Local energies of the spin-(½, 1) Ising sawtooth chain with single-ion anisotropy and a field along x

Each cell n ∈ ℤ has spins aₙ and bₙ of lengths ½ and 1 (ħ = 1), and

H = Σₙ [aᶻₙbᶻₙ + bᶻₙaᶻₙ₊₁ + aᶻₙaᶻₙ₊₁ + 2 (bᶻₙ)² − 0.5 (aˣₙ + bˣₙ)].

Bound the ground-state energy per cell, e, by Barta's inequality with Jastrow functions.

Bounds are rounded outwards (lower ones down, upper ones and ⟨H⟩ up), but values after ≈ are rounded to the nearest. Gaps come from the printed bounds.

No off-diagonal element in the z basis is positive. The ground state is then nonnegative, so for any ψ > 0, e is an average of the local energy Hψ/ψ per cell over configurations, and at least its minimum. For spins of length s and z component m, put ψ = φ Π √binomial(2s, s + m). A step from m to m ± 1 then contributes s ∓ m in place of a square root. A pattern lists the sites in the order a₁, b₁, a₂, … and repeats. In patterns, +, 0 and − are m = 1, 0 and −1.

For φ = 1 the local energy is 2.5 on ↑+, −0.5 on ↑0, 0.5 on ↑−, 1 on ↑+↑0, 0 on ↑+↓0 and −1 on ↑0↓0, and a search of all patterns finds nothing lower than −1.

For φ = Πₙ u^((bᶻₙ)²), lowering aᶻₙ multiplies φ by 1; lowering bᶻₙ, by u^(−2bᶻₙ + 1) (with the values before the move).

pattern | local energy | at u = 1/3
↑+ | 3 − 0.5u⁻¹ | 1.5000
↑0 | −0.5u | −0.1667
↑− | 1 − 0.5u⁻¹ | −0.5000
↑+↑0 | 1.5 − 0.25(u⁻¹ + u) | 0.6667
↑+↓0 | 0.5 − 0.25(u⁻¹ + u) | −0.3333
↑0↓0 | −0.5 − 0.5u | −0.6667

Each piece of the local energy depends on at most three consecutive spins, so a configuration is a path through overlapping words, and the lowest is a cycle. The table shows a few, including the lowest from a search of them all, the pattern ↑0↓0, so e ≥ −2/3 ≈ −0.6667.

For φ = Πₙ u^(2 (aᶻₙbᶻₙ + bᶻₙaᶻₙ₊₁)) v^((bᶻₙ)²), lowering aᶻₙ multiplies φ by u^(−2bᶻₙ₋₁ − 2bᶻₙ); lowering bᶻₙ, by u^(−2aᶻₙ − 2aᶻₙ₊₁) v^(−2bᶻₙ + 1).

pattern | local energy | at u = 9/10, v = 6/25
↑+ | 3.25 − 0.25u⁻⁴ − 0.5u⁻²v⁻¹ | 0.2969
↑0 | −0.25(u⁻²v + u²v) | −0.1227
↑− | 1.25 − 0.5u²v⁻¹ − 0.25u⁴ | −0.6015
↑+↑0 | 1.75 − 0.25(u⁻²v⁻¹ + u⁻²) − 0.125(u⁻²v + u²v) | 0.0940
↑+↓+ | 1.75 − 0.125(u⁻⁴ + u⁴) − 0.5v⁻¹ | −0.6059
↑+↓0 | 0.75 − 0.125(u⁻² + u²) − 0.25(v⁻¹ + v) | −0.6072
↑0↓0 | −0.5 − 0.5v | −0.6200

With words of three spins, the search finds no cycle below the pattern ↑0↓0, so e ≥ −0.62.

For φ = Πₙ u^(2 (aᶻₙbᶻₙ + bᶻₙaᶻₙ₊₁)) v^(2 aᶻₙaᶻₙ₊₁) w^((bᶻₙ)²), lowering aᶻₙ multiplies φ by u^(−2bᶻₙ₋₁ − 2bᶻₙ) v^(−2aᶻₙ₋₁ − 2aᶻₙ₊₁); lowering bᶻₙ, by u^(−2aᶻₙ − 2aᶻₙ₊₁) w^(−2bᶻₙ + 1).

pattern | local energy | at u = 6/7, v = 11/17, w = 6/23
↑+ | 3.25 − 0.25u⁻⁴v⁻² − 0.5u⁻²w⁻¹ | −0.4650
↑0 | 0.25 − 0.25(u⁻²w + v⁻² + u²w) | −0.4838
↑− | 1.25 − 0.5u²w⁻¹ − 0.25u⁴v⁻² | −0.4805
↑+↑0 | 1.75 − 0.25(u⁻²v⁻² + u⁻²w⁻¹) − 0.125(u⁻²w + u²w) | −0.4355
↑+↑− | 2.25 − 0.25(u⁻²w⁻¹ + v⁻² + u²w⁻¹) | −0.3556
↑0↓0 | −0.25 − 0.5w − 0.25v² | −0.48511

With words of five spins, the search finds no cycle below the pattern ↑0↓0, so e ≥ −0.4852.

A matrix-product state of bond dimension 32 gives e ≤ −0.440. Each row below optimizes one factor for every product of z components of its type and of even degree. Distances count places in the order above. The factors printed above were simplified, so a row of the same type can do better. A gap is the distance to −0.440 as a fraction of that bound's depth below the infinite-temperature energy of 4/3.

products | factors | e ≥ | gap | some lowest patterns | ⟨H⟩ in ψ | time
one site | 1 | −0.652 | 12% | ↓+, ↑0↓0 | −0.359 | 0.01 s
pairs, distance ≤ 1 | 3 | −0.620 | 10% | ↓+, ↑+↓+, ↑0↓0 | −0.375 | 0.01 s
pairs, distance ≤ 2 | 5 | −0.481 | 2.3% | ↑+, ↑0, ↑− | −0.4341 | 0.03 s
pairs, distance ≤ 3 | 7 | −0.481 | 2.3% | ↑+, ↑0, ↑− | −0.4340 | 0.01 s
pairs, distance ≤ 4 | 9 | −0.462 | 1.2% | ↑0↓0, ↑+↓−↓−↓+↑−, ↑0↑0↑0↓0↓0↓0 | −0.4379 | 0.09 s
pairs, distance ≤ 5 | 11 | −0.462 | 1.2% | ↑0↓0, ↑0↓0↑−↑−, ↑+↓−↓−↓+↑− | not computed | 0.3 s
degree ≤ 4, distance ≤ 2 | 9 | −0.475 | 2.0% | ↑+, ↑0, ↑− | −0.4342 | 0.03 s
degree ≤ 4, distance ≤ 3 | 19 | −0.475 | 2.0% | ↑0, ↑−, ↑+↑0 | −0.4341 | 0.1 s

So local energies and that state give −0.462 ≤ e ≤ −0.440. The lower bound comes from the optimized factors of the row “pairs, distance ≤ 5”, by a separate certificate that is not printed. For comparison, locally translation-invariant density matrices on five spins give e ≥ −0.455 (0.05 s), a gap of 0.015, which is 1.5 times narrower than the 0.022 of local energies. Altogether, with those density matrices, −0.455 ≤ e ≤ −0.440.